A lower bound worked in full for H₂PO⁻ with P–H at 1.8 Å, (4e, 4o)

The model geometry is Cs, with these bond lengths in Å: P–O 1.54; each P–H 1.51. Angles: H1–P–H2 84°, H1–P–O 109°. From there P–H1 and P–H2 are set to 1.8 Å, the pieces moving rigidly. H is the Coulomb Hamiltonian of 4 electrons in the 4 natural orbitals of a ¹A′ CASSCF/def2-SVP solution, with 11 inner orbitals (9 a′, 2 a″) kept full.

Orbitals (Cs labels; main atomic weights):
1 (a′): σ(P–H); H 1s 56%, P 3p 37%
2 (a″): σ(P–H); H 1s 65%, P 3p 28%
3 (a′): σ*(P–H); P 3p 41%, H 1s 40%
4 (a″): σ*(P–H); P 3p 52%, H 1s 35%

With E_pq = Σ_σ a†_pσ a_qσ, and leaving out the constant energy of the nuclei and inner orbitals, H = Σ h_pq E_pq + ½ Σ (pq|rs)(E_pq E_rs − δ_qr E_ps). The integrals below, rounded to whole millihartrees (mEh), define this finite model, whose lower bounds say nothing about the continuum. Those not related to them by permutation symmetry are zero.
h₁₁ = −1173, h₂₂ = −1153, h₃₃ = −812, h₄₄ = −759, h₁₃ = −8, h₂₄ = −41
(11|11) = 365, (22|22) = 371, (33|33) = 417, (44|44) = 383, (11|22) = 358, (11|33) = 378, (11|44) = 349, (22|33) = 372, (22|44) = 360, (33|44) = 377
(12|12) = 109, (13|13) = 82, (14|14) = 51, (23|23) = 66, (24|24) = 82, (34|34) = 92
(11|13) = 12, (11|24) = 32, (12|14) = 59, (12|23) = 67, (12|34) = 94, (13|22) = 30, (13|24) = 71, (13|33) = 3, (13|44) = 9, (14|23) = 57, (14|34) = 55, (22|24) = 32, (23|34) = 62, (24|33) = 27, (24|44) = 4

Enclose its lowest singlet energy E by a trial state and a certificate short enough to check.

Energy bounds are rounded outwards (lower ones down, upper ones up), and floors on eigenvalues and the certificate's constant are rounded down. Gaps come from the printed energies.

The determinant Φ with occupations |2200⟩ has E₀ = 2h₁₁ + 2h₂₂ + (11|11) + (22|22) + 4(11|22) − 2(12|12) = −2702. These orthogonal functions have its spin:
E₄₂²Φ/2, with coupling to Φ (24|24) = 82, lies −2h₂₂ + 2h₄₄ − (22|22) + (44|44) − 4(11|22) + 4(11|44) + 2(12|12) − 2(14|14) = 880 above it
E₃₁²Φ/2, with coupling to Φ (13|13) = 82, lies −2h₁₁ + 2h₃₃ − (11|11) + (33|33) − 4(11|22) + 4(22|33) + 2(12|12) − 2(23|23) = 916 above it
E₃₂E₄₁Φ, with squared norm 4 and coupling to Φ −2(13|24) + 4(14|23) = 86
E₃₂²Φ/2, with coupling to Φ (23|23) = 66
E₄₁²Φ/2, with coupling to Φ (14|14) = 51
On Φ and these, H − E₀ has the lower triangle [0; 82, 880; 82, 0, 916; 86, −330, −330, 3734; 66, 92, 109, 40, 862; 51, 109, 92, 40, 0, 908]. The coefficients 1, −0.1, −0.09, −0.04, −0.05, −0.03 give E ≤ −2702 − 24.242/1.0279 ≤ −2725.58. Full CI, which is numerically exact, gives E ≤ −2745.306, so the correlation energy E₀ − E is 43.306 mEh.

On 4 electrons, H is a sum over pairs of K = (h + h′)/3 + v, where h and h′ act on the pair's two electrons and v is their repulsion. A singlet has on average 3 singlet and 3 triplet pairs. Each costs at least K's lowest eigenvalue for its spin (the D condition). The normalized pair 11 has 2×(−1173)/3 + 365 = −417.0, and 12 has (−1173 − 1153)/3 + 358 ± 109. Here are K's blocks, as rounded lower triangles, each with a floor on its eigenvalues that was proved by exact elimination.
Singlet 11, 13, 22, 24, 33, 44: [−417.0; 13.2, −201.7; 109.0, 94.8, −397.7; 83.4, 151.0, 25.9, −195.3; 82.0, 0.5, 66.0, 87.7, −124.3; 51.0, 77.8, 82.0, −13.7, 92.0, −123.0] ≥ −542.3
Singlet 12, 14, 23, 34: [−308.3; 77.3, −244.0; 94.3, 165.0, −217.0; 128.0, 61.3, 75.3, −54.7] ≥ −397.8
Triplet 12, 14, 23, 34: [−526.3; −40.7, −346.0; 39.7, 23.0, −349.0; 14.0, −48.7, 48.7, −238.7] ≥ −545.1
Triplet 13, 24: [−365.7; 37.0, −359.3] ≥ −399.7
So E ≥ −3×542.3 − 3×545.1 = −3262.2, a gap of 1194% of the correlation energy.

Holes give the Q condition. The full shell has the Fock elements F₁₁ = −1173 + 365 + 2×358 − 109 + 2×378 − 82 + 2×349 − 51 = 1120, F₂₂ = −1153 + 371 + 2×358 − 109 + 2×372 − 66 + 2×360 − 82 = 1141, F₃₃ = −812 + 417 + 2×378 − 82 + 2×372 − 66 + 2×377 − 92 = 1619, F₄₄ = −759 + 383 + 2×349 − 51 + 2×360 − 82 + 2×377 − 92 = 1571, F₁₃ = −37 and F₂₄ = −8, and the energy tr(h + F) = 1554. Its 4 holes have −F for h and the same repulsion, and form 3 singlet and 3 triplet pairs.
Singlet 11, 13, 22, 24, 33, 44: [−381.7; 34.4, −453.0; 109.0, 94.8, −389.7; 83.4, 151.0, 49.0, −462.0; 82.0, 21.7, 66.0, 87.7, −662.3; 51.0, 77.8, 82.0, 9.4, 92.0, −664.3] ≥ −781.9
Singlet 12, 14, 23, 34: [−286.7; 93.7, −497.0; 109.3, 165.0, −482.0; 128.0, 76.3, 91.7, −594.3] ≥ −661.4
Triplet 12, 14, 23, 34: [−504.7; −24.3, −599.0; 24.7, 23.0, −614.0; 14.0, −33.7, 32.3, −778.3] ≥ −791.9
Triplet 13, 24: [−617.0; 37.0, −626.0] ≥ −658.8
So E ≥ 1554 − 3×781.9 − 3×791.9 = −3167.4, a gap of 975%.

Subtracting squares first does better. Let γ_pq = ⟨E_pq⟩ and Γ_pq,rs = Σ_στ ⟨a†_pσ a†_qτ a_sτ a_rσ⟩ = Γ_qp,sr = Γ_rs,pq in a real state, so that ⟨H⟩ = Σ h_pq γ_pq + ½ Σ (pr|qs) Γ_pq,rs. ‖B‖² is ⟨B†B⟩ summed over any spin components, P†_pq = a†_p↑a†_q↓ + a†_q↑a†_p↓ (one term if p = q), and σ_pq = a†_p σ a_q with Pauli's matrices.
s₁ = ‖P†₁₂ + 0.44P†₂₃ + 0.41P†₁₄ + 0.16P†₃₄‖² = 2.7746 − 1.1681γ₁₁ − 1.1936γ₂₂ − 0.2192γ₃₃ − 0.1937γ₄₄ − 1.0112γ₁₃ − 0.9608γ₂₄ + Γ₁₂,₁₂ + Γ₁₂,₂₁ + 0.1681Γ₁₄,₁₄ + 0.1681Γ₁₄,₄₁ + 0.1936Γ₂₃,₂₃ + 0.1936Γ₂₃,₃₂ + 0.0256Γ₃₄,₃₄ + 0.0256Γ₃₄,₄₃ + 0.82Γ₁₂,₁₄ + 0.88Γ₁₂,₂₃ + 0.88Γ₁₂,₃₂ + 0.32Γ₁₂,₃₄ + 0.82Γ₁₂,₄₁ + 0.32Γ₁₂,₄₃ + 0.3608Γ₁₄,₂₃ + 0.3608Γ₁₄,₃₂ + 0.1312Γ₁₄,₃₄ + 0.1312Γ₁₄,₄₃ + 0.1408Γ₂₃,₃₄ + 0.1408Γ₂₃,₄₃
s₂ = ‖P†₂₂ + 0.89P†₁₁ + 0.17P†₃₃ + 0.16P†₄₄‖² = 1.8466 − 0.7921γ₁₁ − γ₂₂ − 0.0289γ₃₃ − 0.0256γ₄₄ + 0.39605Γ₁₁,₁₁ + 0.5Γ₂₂,₂₂ + 0.01445Γ₃₃,₃₃ + 0.0128Γ₄₄,₄₄ + 0.89Γ₁₁,₂₂ + 0.1513Γ₁₁,₃₃ + 0.1424Γ₁₁,₄₄ + 0.17Γ₂₂,₃₃ + 0.16Γ₂₂,₄₄ + 0.0272Γ₃₃,₄₄
s₃ = ‖P†₂₂ + 0.97P†₁₃ + 0.88P†₂₄ + 0.12P†₄₄‖² = 4.445 − 0.9409γ₁₁ − 1.7744γ₂₂ − 0.9409γ₃₃ − 0.7888γ₄₄ − 1.9712γ₂₄ + 0.9409Γ₁₃,₁₃ + 0.9409Γ₁₃,₃₁ + 0.5Γ₂₂,₂₂ + 0.7744Γ₂₄,₂₄ + 0.7744Γ₂₄,₄₂ + 0.0072Γ₄₄,₄₄ + 1.94Γ₁₃,₂₂ + 1.7072Γ₁₃,₂₄ + 1.7072Γ₁₃,₄₂ + 0.2328Γ₁₃,₄₄ + 1.76Γ₂₂,₂₄ + 0.12Γ₂₂,₄₄ + 0.2112Γ₂₄,₄₄
s₄ = ‖P†₂₄ + 0.99P†₁₁ + 0.82P†₁₃ + 0.14P†₃₃‖² = 4.3445 − 1.6525γ₁₁ − γ₂₂ − 0.692γ₃₃ − γ₄₄ − 1.8532γ₁₃ + 0.49005Γ₁₁,₁₁ + 0.6724Γ₁₃,₁₃ + 0.6724Γ₁₃,₃₁ + Γ₂₄,₂₄ + Γ₂₄,₄₂ + 0.0098Γ₃₃,₃₃ + 1.6236Γ₁₁,₁₃ + 1.98Γ₁₁,₂₄ + 0.1386Γ₁₁,₃₃ + 1.64Γ₁₃,₂₄ + 0.2296Γ₁₃,₃₃ + 1.64Γ₁₃,₄₂ + 0.28Γ₂₄,₃₃
s₅ = ‖E₁₃ + 0.94E₂₄ + 0.22E₃₁ + 0.22E₄₂‖² = 0.0484γ₁₁ + 0.0484γ₂₂ + γ₃₃ + 0.8836γ₄₄ + 1.0484Γ₁₃,₃₁ + 0.932Γ₂₄,₄₂ + 0.44Γ₁₁,₃₃ + 0.8536Γ₁₂,₃₄ + 1.9768Γ₁₄,₃₂ + 0.4136Γ₂₂,₄₄
s₆ = ‖σ₃₄ + 0.83σ₄₃ + 0.77σ₁₂ + 0.6σ₂₁‖² = 1.08γ₁₁ + 1.7787γ₂₂ + 2.0667γ₃₃ + 3γ₄₄ − 1.9058Γ₁₂,₁₂ − 0.9529Γ₁₂,₂₁ − 3.3778Γ₃₄,₃₄ − 1.6889Γ₃₄,₄₃ − 2.772Γ₁₁,₂₂ − 2.4782Γ₁₃,₂₄ − 4.9564Γ₁₃,₄₂ − 2.536Γ₁₄,₂₃ − 5.072Γ₁₄,₃₂ − 4.98Γ₃₃,₄₄
s₇ = ‖P†₁₄ + 0.84P†₂₃ − 0.76P†₁₂ − 0.11P†₃₄‖² = 4.5906 − 1.5776γ₁₁ − 1.2832γ₂₂ − 0.7177γ₃₃ − 1.0121γ₄₄ + 1.4968γ₁₃ + 1.7048γ₂₄ + 0.5776Γ₁₂,₁₂ + 0.5776Γ₁₂,₂₁ + Γ₁₄,₁₄ + Γ₁₄,₄₁ + 0.7056Γ₂₃,₂₃ + 0.7056Γ₂₃,₃₂ + 0.0121Γ₃₄,₃₄ + 0.0121Γ₃₄,₄₃ − 1.52Γ₁₂,₁₄ − 1.2768Γ₁₂,₂₃ − 1.2768Γ₁₂,₃₂ + 0.1672Γ₁₂,₃₄ − 1.52Γ₁₂,₄₁ + 0.1672Γ₁₂,₄₃ + 1.68Γ₁₄,₂₃ + 1.68Γ₁₄,₃₂ − 0.22Γ₁₄,₃₄ − 0.22Γ₁₄,₄₃ − 0.1848Γ₂₃,₃₄ − 0.1848Γ₂₃,₄₃
s₈ = ‖E₁₄ + 0.64E₂₃ + 0.4E₃₄ + 0.1E₃₂‖² = 0.01γ₂₂ + 0.4096γ₃₃ + 1.16γ₄₄ + 0.08γ₂₄ + Γ₁₄,₄₁ + 0.4196Γ₂₃,₃₂ + 0.16Γ₃₄,₄₃ + 0.2Γ₁₂,₄₃ + 1.28Γ₁₃,₄₂ + 0.8Γ₁₄,₄₃ + 0.128Γ₂₂,₃₃ + 0.08Γ₂₃,₃₄ + 0.512Γ₂₄,₃₃
s₉ = ‖E₂₃ − 0.64E₁₄ + 0.03E₃₂ − 0.02E₃₄‖² = 0.0009γ₂₂ + γ₃₃ + 0.41γ₄₄ − 0.0012γ₂₄ + 0.4096Γ₁₄,₄₁ + 1.0009Γ₂₃,₃₂ + 0.0004Γ₃₄,₄₃ − 0.0384Γ₁₂,₄₃ − 1.28Γ₁₃,₄₂ + 0.0256Γ₁₄,₄₃ + 0.06Γ₂₂,₃₃ − 0.0012Γ₂₃,₃₄ − 0.04Γ₂₄,₃₃

In ⟨H⟩ − 161.4s₁ − 163.1s₂ − 61s₃ − 52s₄ − 40s₅ − 15s₆ − 16.2s₇ − 35s₈ − 6s₉, these coefficients change:
constant: −2.7746×161.4 − 1.8466×163.1 − 4.445×61 − 4.3445×52 − 4.5906×16.2 ≥ −1320.43
γ₁₁: −1173 + 1.1681×161.4 + 0.7921×163.1 + 0.9409×61 + 1.6525×52 − 0.0484×40 − 1.08×15 + 1.5776×16.2 ≈ −704.53
γ₂₂: −1153 + 1.1936×161.4 + 163.1 + 1.7744×61 + 52 − 0.0484×40 − 1.7787×15 + 1.2832×16.2 − 0.01×35 − 0.0009×6 ≈ −645.2
γ₃₃: −812 + 0.2192×161.4 + 0.0289×163.1 + 0.9409×61 + 0.692×52 − 40 − 2.0667×15 + 0.7177×16.2 − 0.4096×35 − 6 ≈ −758.24
γ₄₄: −759 + 0.1937×161.4 + 0.0256×163.1 + 0.7888×61 + 52 − 0.8836×40 − 3×15 + 1.0121×16.2 − 1.16×35 − 0.41×6 ≈ −730.45
γ₁₃: −16 + 1.0112×161.4 + 1.8532×52 − 1.4968×16.2 ≈ 219.33
γ₂₄: −82 + 0.9608×161.4 + 1.9712×61 − 1.7048×16.2 − 0.08×35 + 0.0012×6 ≈ 162.91
Γ₁₁,₁₁: 182.5 − 0.39605×163.1 − 0.49005×52 ≈ 92.42
Γ₁₂,₁₂: 358 − 161.4 + 1.9058×15 − 0.5776×16.2 ≈ 215.83
Γ₁₂,₂₁: 109 − 161.4 + 0.9529×15 − 0.5776×16.2 ≈ −47.46
Γ₁₃,₁₃: 378 − 0.9409×61 − 0.6724×52 ≈ 285.64
Γ₁₃,₃₁: 82 − 0.9409×61 − 0.6724×52 − 1.0484×40 ≈ −52.3
Γ₁₄,₁₄: 349 − 0.1681×161.4 − 16.2 ≈ 305.67
Γ₁₄,₄₁: 51 − 0.1681×161.4 − 16.2 − 35 − 0.4096×6 ≈ −29.79
Γ₂₂,₂₂: 185.5 − 0.5×163.1 − 0.5×61 = 73.45
Γ₂₃,₂₃: 372 − 0.1936×161.4 − 0.7056×16.2 ≈ 329.32
Γ₂₃,₃₂: 66 − 0.1936×161.4 − 0.7056×16.2 − 0.4196×35 − 1.0009×6 ≈ 2.63
Γ₂₄,₂₄: 360 − 0.7744×61 − 52 ≈ 260.76
Γ₂₄,₄₂: 82 − 0.7744×61 − 52 − 0.932×40 ≈ −54.52
Γ₃₃,₃₃: 208.5 − 0.01445×163.1 − 0.0098×52 ≈ 205.63
Γ₃₄,₃₄: 377 − 0.0256×161.4 + 3.3778×15 − 0.0121×16.2 ≈ 423.34
Γ₃₄,₄₃: 92 − 0.0256×161.4 + 1.6889×15 − 0.0121×16.2 − 0.16×35 − 0.0004×6 ≈ 107.4
Γ₄₄,₄₄: 191.5 − 0.0128×163.1 − 0.0072×61 ≈ 188.97
Γ₁₁,₁₃: 24 − 1.6236×52 ≈ −60.43
Γ₁₁,₂₂: 109 − 0.89×163.1 + 2.772×15 ≈ 5.42
Γ₁₁,₂₄: 118 − 1.98×52 = 15.04
Γ₁₁,₃₃: 82 − 0.1513×163.1 − 0.1386×52 − 0.44×40 ≈ 32.52
Γ₁₁,₄₄: 51 − 0.1424×163.1 ≈ 27.77
Γ₁₂,₁₄: 64 − 0.82×161.4 + 1.52×16.2 ≈ −43.72
Γ₁₂,₂₃: 134 − 0.88×161.4 + 1.2768×16.2 ≈ 12.65
Γ₁₂,₃₂: 60 − 0.88×161.4 + 1.2768×16.2 ≈ −61.35
Γ₁₂,₃₄: 142 − 0.32×161.4 − 0.8536×40 − 0.1672×16.2 ≈ 53.5
Γ₁₂,₄₁: 118 − 0.82×161.4 + 1.52×16.2 ≈ 10.28
Γ₁₂,₄₃: 114 − 0.32×161.4 − 0.1672×16.2 − 0.2×35 + 0.0384×6 ≈ 52.87
Γ₁₃,₂₂: 134 − 1.94×61 = 15.66
Γ₁₃,₂₄: 188 − 1.7072×61 − 1.64×52 + 2.4782×15 ≈ 35.75
Γ₁₃,₃₃: 6 − 0.2296×52 ≈ −5.94
Γ₁₃,₄₂: 114 − 1.7072×61 − 1.64×52 + 4.9564×15 − 1.28×35 + 1.28×6 ≈ −38.19
Γ₁₃,₄₄: 110 − 0.2328×61 ≈ 95.8
Γ₁₄,₂₃: 188 − 0.3608×161.4 + 2.536×15 − 1.68×16.2 ≈ 140.59
Γ₁₄,₃₂: 142 − 0.3608×161.4 − 1.9768×40 + 5.072×15 − 1.68×16.2 ≈ 53.56
Γ₁₄,₃₄: 18 − 0.1312×161.4 + 0.22×16.2 ≈ 0.39
Γ₁₄,₄₃: 110 − 0.1312×161.4 + 0.22×16.2 − 0.8×35 − 0.0256×6 ≈ 64.23
Γ₂₂,₂₄: 64 − 1.76×61 = −43.36
Γ₂₂,₃₃: 66 − 0.17×163.1 − 0.128×35 − 0.06×6 ≈ 33.43
Γ₂₂,₄₄: 82 − 0.16×163.1 − 0.12×61 − 0.4136×40 = 32.04
Γ₂₃,₃₄: 124 − 0.1408×161.4 + 0.1848×16.2 − 0.08×35 + 0.0012×6 ≈ 101.48
Γ₂₃,₄₃: 54 − 0.1408×161.4 + 0.1848×16.2 ≈ 34.27
Γ₂₄,₃₃: 124 − 0.28×52 − 0.512×35 + 0.04×6 = 91.76
Γ₂₄,₄₄: 8 − 0.2112×61 ≈ −4.88
Γ₃₃,₄₄: 92 − 0.0272×163.1 + 4.98×15 ≈ 162.26
Sharing each, unrounded, among its equal moments gives new integrals, and a new K.
Singlet 11, 13, 22, 24, 33, 44: [−284.84; 8.97, −254.25; 5.42, 11.07, −283.23; 10.63, −1.22, 7.74, −252.31; 32.52, 47.50, 33.43, 64.88, −94.23; 27.77, 67.74, 32.04, 34.94, 162.26, −109.02] ≥ −290.39
Singlet 12, 14, 23, 34: [−281.54; 10.43, −202.45; 12.21, 97.07, −135.86; 53.19, 68.87, 95.02, 34.51] ≥ −290.40
Triplet 12, 14, 23, 34: [−186.62; 0.15, −142.87; 0.45, 43.52, −141.12; 0.31, 4.63, 6.45, −180.29] ≥ −186.67
Triplet 13, 24: [−149.65; 36.97, −143.27] ≥ −183.58
So E ≥ −1320.43 − 3×290.40 − 3×186.67 = −2751.64, a gap of 15%, and with the short trial state −2751.64 ≤ E ≤ −2725.58.

What each square buys, with the weights optimized afresh each time:
square | E ≥ with those up to it | E ≥ with all but it
s₁ | −3004 | −3034
s₂ | −2851.6 | −2951
s₃ | −2820.2 | −2816.7
s₄ | −2782.6 | −2801.1
s₅ | −2774.5 | −2768.5
s₆ | −2766.7 | −2774.5
s₇ | −2754.1 | −2766.7
s₈ | −2751.3 | −2753.9
s₉ | −2750.9 | −2751.3

A semidefinite program over all squares of aa, a†a† and a†a (DQG) certifies −2745.894 (a gap of 1.4%, in 0.02 s). Adding T1 and T2′, the sums of two squares of cubic operators whose three-electron terms cancel, gives −2745.308 (within 0.002 mEh).